Ising model on the double hcp lattice, with J₁, J₁′, J₁″, J₃ and J₄

The infinite double hcp lattice has sites (0,0,0), (0,0,2) of type A and (0,1,−1), (1,0,1) of type B, repeated with periods (1,1,0), (−1,2,0) and (0,0,4), with metric R² = x² + xy + y² + 2z². Each site has a spin σ = ±1, and H = Σ J σᵢσⱼ, counting each pair once, with couplings labelled by symmetry class.

class | R² | example | pairs per site
1 | 3 | (0,0,0) to (1,0,1), A–B | 3
1′ | 3 | (0,0,0) to (1,1,0), A–A | 3/2
1″ | 3 | (1,0,1) to (0,2,1), B–B | 3/2
3 | 8 | (0,0,0) to (0,0,2), A–A | 1/2
4 | 9 | (0,0,0) to (2,1,1), A–B | 6

Bound the ground-state energy per site, E₀, for (J₁, J₁′, J₁″, J₃, J₄) = (−6, 5, −5, 1, 1), (4, 3, 4, 2, −1), (2, −2, −1, 1, −1) and (−3, −3, 1, 1, 1).

With spatial averages C = ⟨σᵢσⱼ⟩, the energy per site is E = 3J₁C₁ + (3/2)J₁′C₁′ + (3/2)J₁″C₁″ + (1/2)J₃C₃ + 6J₄C₄. An inequality that holds in every state of a small cluster can be averaged over all the cluster's symmetry images. That makes it a linear constraint on these moments in any configuration, periodic or not. Below, a, b, c, … are the values on a cluster's sites, in order, and brackets give the classes of their pairs. Each step adds a constraint that the last optimum violates, and minimizes E again. The steps were picked from a wider search, with the final certificate known.

For (−6, 5, −5, 1, 1), E = −18C₁ + (15/2)C₁′ − (15/2)C₁″ + (1/2)C₃ + 6C₄. Term by term, E ≥ −79/2 at the moments (C₁, C₁′, C₁″, C₃, C₄) = (1, −1, 1, −1, −1).
On the equilateral triangle a (0,0,0), b (1,1,0), c (1,0,1) [ac, bc in class 1; ab in 1′], ⟨(a+b−c)²⟩ = 3 − 4C₁ + 2C₁′ ≥ 1, as the sum is odd, so L₁ = 1 − 2C₁ + C₁′ ≥ 0. It was −2 at the last optimum; now linear programming gives E ≥ −49/2 at (1, 1, 1, −1, −1).
On the triangle a (0,0,0), b (1,0,1), c (2,1,1) [ab in 1; bc in 1″; ac in 4], (a−b+c)² ≥ 1 gives L₂ = 1 − C₁ − C₁″ + C₄ ≥ 0. It was −2; now E ≥ −31/2 at (0, −1, 1, −1, 0).
On (2,−1,0), (0,0,0), (1,1,0) [all pairs in class 1′], (a+b+c)² ≥ 1 gives L₃ = 1 + 3C₁′ ≥ 0. It was −2; now E ≥ −29/2 at (1/3, −1/3, 1, −1, 1/3).
On (0,0,0), (2,1,1), (0,0,2) [ac in 3; ab, bc in 4], (a−b+c)² ≥ 1 gives L₄ = 1 + C₃ − 2C₄ ≥ 0. It was −2/3; now E ≥ −85/6 at (1/3, −1/3, 1, −1/3, 1/3).
The certificate is E + 85/6 = (11/2)L₁ + 7L₂ + (2/3)L₃ + (1/2)L₄ + (1/2)(1 − C₁″), in which no term is negative. From above, a search of periodic cells suggests σ = +1 only where 4x + 3z ≡ 0, 10 mod 12 (12-site cell). Per cell 12 of 36, 12 of 18, 0 of 18, 4 of 6 and 24 of 72 pairs are antiparallel, which matches the optimum, so E₀ = −85/6.
Relative to the ordering energy (a uniformly random configuration’s energy minus this one’s), 85/6, the gap went 179%, 73%, 9.4%, 2.4%, 0, and dropping one constraint reopens it to 52% (L₁), 73% (L₂), 9.4% (L₃) or 2.4% (L₄). For general couplings the multipliers are (−3J₁ − J₃ − 6J₄)/2 on L₁, J₃ + 6J₄ on L₂, (3J₁ + 3J₁′ + J₃ + 6J₄)/6 on L₃, J₃/2 on L₄ and (−3J₁″ − 2J₃ − 12J₄)/2 on (1 − C₁″). Varying J₁′ alone, the proof holds for J₁′ ≥ 11/3. Below 11/3 the structure is beaten by σ = +1 everywhere, with moments (1, 1, 1, 1, 1).

For (4, 3, 4, 2, −1), E = 12C₁ + (9/2)C₁′ + 6C₁″ + C₃ − 6C₄. With L₁ to L₄, E ≥ −49/2 at (−1, −1/3, −1, 1, 1).
On (0,0,0), (0,−1,1), (1,0,1) [ab, ac in 1; bc in 1″], (a+b+c)² ≥ 1 gives L₅ = 1 + 2C₁ + C₁″ ≥ 0. It was −2; now E ≥ −25/2 at (−1, −1/3, 1, 1, 1).
On (0,0,0), (−1,2,0), (2,1,1) [ab in 1′; ac, bc in 4], (a+b−c)² ≥ 1 gives L₆ = 1 + C₁′ − 2C₄ ≥ 0. It was −4/3; now E ≥ −59/6 at (−1, −1/3, 1, −1/3, 1/3).
On the sites of L₁, (a+b+c)² ≥ 1 gives L₇ = 1 + 2C₁ + C₁′ ≥ 0. It was −4/3, but (−1/3, −1/3, −1/3, −1/3, 1/3) still reaches −59/6.
On the triangular bipyramid a (0,0,0), b (0,−1,1), c (1,0,1), d (−1,1,1), e (0,0,2) [ab, ac, ad, be, ce, de in 1; bc, bd, cd in 1″; ae in 3], ⟨(a+b+c+d+e)²⟩ = 5 + 12C₁ + 6C₁″ + 2C₃ ≥ 1, so L₈ = 2 + 6C₁ + 3C₁″ + C₃ ≥ 0. It was −4/3; now E ≥ −17/2 at (−1/3, −1/3, −1/3, 1, 1/3).
The certificate is E + 17/2 = (1/2)L₃ + 3L₆ + 2L₈ + (1 − C₃). Take σ = −1 only where y + 2z ≡ 0, 1 mod 4 (16-site cell). Per cell 32 of 48, 16 of 24, 16 of 24, 0 of 8 and 32 of 96 pairs are antiparallel, which matches the optimum, so E₀ = −17/2.
Relative to the ordering energy, 17/2, the gap went 188%, 47%, 16%, 16%, 0, and dropping one constraint reopens it to 12% (L₃), 47% (L₆) or 16% (L₈). For general couplings the multipliers are (J₁′ + J₁″ + 2J₄ − J₁)/2 on L₃, −3J₄ on L₆, (3J₁ − 3J₁″)/2 on L₇, J₁″/2 on L₈ and (J₁″ − J₃)/2 on (1 − C₃). Varying J₄ alone, the proof holds for −3/2 ≤ J₄ ≤ 0. Above 0 the structure is beaten by σ = −1 only where x + y ≡ 0 mod 2 (8-site cell), with moments (−1/3, −1/3, −1/3, 1, −1/3).

For (2, −2, −1, 1, −1), E = 6C₁ − 3C₁′ − (3/2)C₁″ + (1/2)C₃ − 6C₄. With L₁ to L₈, E ≥ −16 at (−1, 1, 1, 1, 1).
On (0,0,0), (1,1,0), (0,−1,1) [ac in 1; ab in 1′; bc in 4], (a−b+c)² ≥ 1 gives L₉ = 1 + C₁ − C₁′ − C₄ ≥ 0. It was −2; now E ≥ −15/2 at (−1/2, 0, 1, 0, 1/2).
On the sites of L₂, (a+b−c)² ≥ 1 gives L₁₀ = 1 + C₁ − C₁″ − C₄ ≥ 0. It was −1; now E ≥ −76/13 at (−5/13, 1/13, 1/13, 1/13, 7/13).
On a (0,0,0), b (3,−1,1), c (1,0,1), d (2,1,1), e (0,0,2) [ac, ce in 1; bc, bd, cd in 1″; ae in 3; ab, ad, be, de in 4], ⟨(a−b+c−d+e)²⟩ = 5 + 4C₁ − 2C₁″ + 2C₃ − 8C₄ ≥ 1, so L₁₁ = 2 + 2C₁ − C₁″ + C₃ − 4C₄ ≥ 0. It was −12/13; now E ≥ −11/2 at (−1/2, 2/3, 2/3, −1, −1/6).
The certificate is E + 11/2 = (1/8)L₈ + 3L₉ + (3/2)L₁₀ + (3/8)L₁₁. Take σ = −1 only where 2x − 2y + 3z ≡ 0, 5, 7, 11, 13, 18 mod 24 (16-site cell). Per cell 36 of 48, 8 of 24, 8 of 24, 4 of 8 and 40 of 96 pairs are antiparallel, and the moments are (−1/2, 1/3, 1/3, 0, 1/6), so E₀ = −11/2.
Relative to the ordering energy, 11/2, the gap went 191%, 36%, 6.3%, 0, and dropping one constraint reopens it to 4.5% (L₈), 55% (L₉), 16% (L₁₀) or 6.3% (L₁₁). The simpler choice of σ = −1 only where x − y ≡ 0, 4, 5 mod 9 (12-site cell) has moments (−1/3, 1/9, 1/9, 1, 5/9), so the certificate's nonzero term is L₈ = 4/3, and it lies (1/8)·(4/3) = 1/6 above the lower bound.

For (−3, −3, 1, 1, 1), E = −9C₁ − (9/2)C₁′ + (3/2)C₁″ + (1/2)C₃ + 6C₄. With L₁ to L₁₁, E ≥ −43/2 at (1, 1, −1, −1, −1).
On the sites of L₉, (b+c−a)² ≥ 1 gives L₁₂ = 1 − C₁ − C₁′ + C₄ ≥ 0. It was −2; now E ≥ −19/2 at (2/3, 1/3, −1, −1, 0).
On the sites of L₅, (b+c−a)² ≥ 1 gives L₁₃ = 1 − 2C₁ + C₁″ ≥ 0. It was −4/3; now E ≥ −17/2 at (1/3, −1/3, −1/3, −1, −1).
On (0,0,0), (1,0,1), (0,0,2) [ab, bc in 1; ac in 3], (a−b+c)² ≥ 1 gives L₁₄ = 1 − 2C₁ + C₃ ≥ 0. It was −2/3; now E ≥ −49/6 at (1/3, −1/3, −1/3, −1/3, −1).
On (−2,1,0), (1,0,1), (0,2,1) [bc in 1″; ab, ac in 4], (a+b+c)² ≥ 1 gives L₁₅ = 1 + C₁″ + 2C₄ ≥ 0. It was −4/3; now E ≥ −15/2 at (1/2, 0, 0, 0, −1/2).
On the sites of L₈, ⟨(b+c+d−a−e)²⟩ = 5 − 12C₁ + 6C₁″ + 2C₃ ≥ 1, so L₁₆ = 2 − 6C₁ + 3C₁″ + C₃ ≥ 0. It was −1; now E ≥ −7 at (1/2, 0, 0, 1, −1/2).
On a (0,0,0), b (−2,1,0), c (1,1,0), d (−1,2,0), e (0,−1,1), f (1,0,1), g (0,2,1), add these lines, whose means follow the arrows:
  −cf − 2(af + cg + dg) − 3ae → −10C₁
  2cd − (ac + ad) − 2ab → −2C₁′
  3fg + ef → 4C₁″
  2(bf + bg + ce + de) → 8C₄
  2be − (ag + df) → 0, in a further class 2, with R² = 6
Over 2⁷ states the least sum is −8, so L₁₇ = 4 − 5C₁ − C₁′ + 2C₁″ + 4C₄ ≥ 0. It was −1/2; now E ≥ −179/26 at (5/13, 1/13, 1/13, 1/13, −7/13).
On a (2,−1,0), b (0,0,0), c (1,1,0), d (−1,2,0), e (0,−1,1), f (1,0,1), g (−1,1,1), k (2,1,1), l (0,2,1), m (0,0,2), add:
  −2(af + gm) − 3(be + dl + em) − 4(bf + bg + cl + dg + fm) − 5ck → −38C₁
  bd − cd − 3bc − 4ac → −7C₁′
  5gl + 2fg + fl + kl − 4fk → 5C₁″
  4bm → 4C₃
  4(ag + al + bk + dk + km) + 3(ce + de) → 26C₄
  4ak − (bl + cg + df + lm) → 0, in class 2
  2am + dm − 3cm → 0, in a further class 5, with R² = 11
Over 2¹⁰ states the least sum is −26, so L₁₈ = 26 − 38C₁ − 7C₁′ + 5C₁″ + 4C₃ + 26C₄ ≥ 0. It was −32/13; now E ≥ −41/6 at (5/9, 1/9, 1/9, 1, −1/3).
The certificate is E + 41/6 = (17/48)L₂ + (197/48)L₁₂ + (5/12)L₁₆ + (1/4)L₁₇ + (1/48)L₁₈. Take σ = −1 only where x + y ≡ 0, 1, 2 mod 6 (24-site cell). Per cell 16 of 72, 16 of 36, 16 of 36, 0 of 12 and 96 of 144 pairs are antiparallel, which matches the optimum, so E₀ = −41/6.
Relative to the ordering energy, 41/6, the gap went 215%, 39%, 24%, 20%, 9.8%, 2.4%, 0.75%, 0, and dropping one constraint reopens it to 38% (L₁₂), 4.3% (L₁₆), 0.24% (L₁₇) or 0.75% (L₁₈). Dropping just L₂ costs nothing. The simpler choice of σ = −1 only where x − y ≡ 0, 1, 2, 7, 8 mod 9 (12-site cell) has moments (1/3, 1/9, 1/9, 1, −5/9), so the certificate's nonzero terms are L₁₆ = 4/3, L₁₇ = 2/9 and L₁₈ = 8/3, and it lies (5/12)·(4/3) + (1/4)·(2/9) + (1/48)·(8/3) = 2/3 above the lower bound.

The searches whose results were kept took 0.3 s, with candidate clusters and inequalities already listed.